Pairing of 31 active spin-½ fermions in an evenly spaced ladder of 6-fold levels: quasi-spin bounds

The model keeps six levels at ε = 0, 1, 2, 3, 4, 5 (in model units), with room for 3, 3, 3, 3, 3, 3 time-reversed pairs. Of the 31 spin-½ fermions, one in level 6 stays unpaired (seniority 1), and its fixed energy 5 is left out. With p_j pairs in level j, and S₊ = Σ S_j₊ creating a pair in any state,
H = 2 p₂ + 4 p₃ + 6 p₄ + 8 p₅ + 10 p₆ − G S₊S₋, G = 1.5.
Bound the lowest energy E in this sector.

Bounds are rounded outwards (lower ones down, upper ones up), and the terms that go into them to the safe side. Gaps come from the printed numbers, unless stated otherwise.

Blocking leaves Ω = 3, 3, 3, 3, 3, 2 places for 15 pairs. The levels are quasi-spins 3/2, 3/2, 3/2, 3/2, 3/2, 1, with S_j₊S_j₋ = p_j(Ω_j − p_j + 1). The Fermi sea p = (3, 3, 3, 3, 3, 0) gives E ≤ 60 − 1.5·(3·1 + 3·1 + 3·1 + 3·1 + 3·1) = 37.5. The total quasi-spin is ≤ 17/2, so its Casimir gives S₊S₋ ≤ 15·3 = 45 and E ≥ 60 − 1.5·45 = −7.5. The state φ that attains 45 fills each level to 15/17, and has energy (15/17)·80 − 67.5 ≤ 3.1.

Cauchy–Schwarz. Here the hole ordering S₊S₋ = S₋S₊ + 13 does better. With weights w = 0.147, 0.157, 0.169, 0.183, 0.199, 0.145 of sum 1, S₋S₊ ≤ Σ S_j₋S_j₊/w_j, so H ≥ Σ f_j(p_j) − 19.5 with convex f_j:
f₁ = −(1.5/0.147)(p + 1)(3 − p), increments −10.2, 10.2, 30.6
f₂ = 2 p − (1.5/0.157)(p + 1)(3 − p), increments −7.6, 11.6, 30.7
f₃ = 4 p − (1.5/0.169)(p + 1)(3 − p), increments −4.9, 12.9, 30.6
f₄ = 6 p − (1.5/0.183)(p + 1)(3 − p), increments −2.2, 14.2, 30.6
f₅ = 8 p − (1.5/0.199)(p + 1)(3 − p), increments 0.5, 15.5, 30.6
f₆ = 10 p − (1.5/0.145)(p + 1)(2 − p), increments 10.0, 30.7
The 15 smallest increments end at 30.6 (next: 30.7) and give p = (3, 2, 3, 3, 3, 1), so E ≥ 0 − 24.67 + 12 + 18 + 24 − 10.69 − 19.5 ≥ −0.86.

Two-level pieces. Write H as a sum of five pieces, each with one step of the spectrum and a share of G, so that E is at least the sum of their minima. With q pairs above level k, a piece is tridiagonal in q, for two quasi-spins that Perron–Frobenius makes maximal.
k | piece | quasi-spins | q | lowest ≥
1 | 2 q − 0.195 S₊S₋ | 3/2, 7 | 12 to 14 | 15.692
2 | 2 q − 0.3 S₊S₋ | 3, 11/2 | 9 to 11 | 5.613
3 | 2 q − 0.345 S₊S₋ | 9/2, 4 | 6 to 8 | −1.725
4 | 2 q − 0.36 S₊S₋ | 6, 5/2 | 3 to 5 | −7.659
5 | 2 q − 0.3 S₊S₋ | 15/2, 1 | 0 to 2 | −10.171
Piece 1 has diagonal (16.395, 20.15, 24.685) and off-diagonal −0.195·(√78, √56). Shifted by −15.692, its pivots are 0.703, 0.239, 0.084 > 0.
Piece 2 has diagonal (8.1, 11, 15.1) and off-diagonal −0.3·(√120, √110). Shifted by −5.613, its pivots are 2.49, 1.04, 0.0080 > 0.
Piece 3 has diagonal (2.685, 3.65, 5.995) and off-diagonal −0.345·(√126, √128). Shifted by 1.725, its pivots are 4.41, 1.97, 0.0032 > 0.
Summing all five, E ≥ 1.75.

Schur complement. The state φ draws 15 of 17 places without replacement, so its energy variance is (15·2/16)·[560/17 − (80/17)²] ≤ 20.243. Orthogonal to φ the quasi-spin is ≤ 15/2, so S₊S₋ ≤ 14·2 and H ≥ 60 − 1.5·28 = 18. With φ's energy rounded down, the lower root of (3.088 − E)(18 − E) = 20.243 gives E ≥ 1.835.

Barta. No off-diagonal element of H is positive, so E is at least the least local energy Hψ/ψ of any ψ > 0. With the amplitude Π x_j^p_j on each placement of the 15 pairs, Hψ/ψ = Σ 2ε_j p_j − G[15 + (Σ p_j/x_j)(Σ (Ω_j − p_j) x_j)]. For x = 1, 0.9347, 0.8694, 0.8041, 0.7388, 0.6735, the five lowest of the 21 fillings p and the highest are
(1, 3, 3, 3, 3, 2): 80 − 1.5·(15 + 18.42133·2) ≥ 2.236
(3, 1, 3, 3, 3, 2): 76 − 1.5·(15 + 18.2816·1.8694) ≥ 2.236
(3, 3, 1, 3, 3, 2): 72 − 1.5·(15 + 18.1209·1.7388) ≥ 2.237
(3, 3, 3, 1, 3, 2): 68 − 1.5·(15 + 17.9341·1.6082) ≥ 2.237
(3, 3, 3, 3, 1, 2): 64 − 1.5·(15 + 17.7143·1.4776) ≥ 2.238
(2, 3, 3, 3, 3, 1): 70 − 1.5·(15 + 17.9366·1.6735) ≥ 2.474
So E ≥ 2.236.

The projected BCS state (S₁₊ + 0.93 S₂₊ + 0.87 S₃₊ + 0.8 S₄₊ + 0.74 S₅₊ + 0.67 S₆₊)¹⁵|blocked⟩/15! has a squared norm of about 0.716, the t¹⁵ coefficient of (1 + t)³ (1 + 0.8649 t)³ (1 + 0.7569 t)³ (1 + 0.64 t)³ (1 + 0.5476 t)³ (1 + 0.4489 t)². It has ⟨p⟩ ≈ 2.75, 2.72, 2.68, 2.63, 2.57, 1.65 and, from unrounded values, Σ 2ε_j⟨p_j⟩ ≤ 68.9908 and ⟨S₊S₋⟩ ≥ 44.46563, so E ≤ 68.9908 − 1.5·44.46563 ≤ 2.293. Barta's least and greatest local energies Hψ/ψ for a converged ψ > 0 (21 components, 20 ms) give 2.291 ≤ E ≤ 2.292, with ⟨p⟩ ≈ 2.75, 2.72, 2.68, 2.63, 2.56, 1.66. That upper bound is a gain of 35.208 on the sea, of which this projected state misses 0.0028%.

The column G = 1.5 gives the gap from each lower bound above to 2.292, as a share of that gain. The other two use their own gains, and retuned, unrounded bounds.
method | G = 0.375 | G = 1.5 | G = 6 | time
Casimir | 200% | 28% | 6.1% | <1 ms
Cauchy–Schwarz | 26% | 9.0% | 7.1% | 50 ms
two-level pieces | 33% | 1.5% | 0.081% | 0.1 s
Schur | 106% | 1.3% | 0.013% | <1 ms
Barta | 6.0% | 0.16% | 0.0078% | 20 ms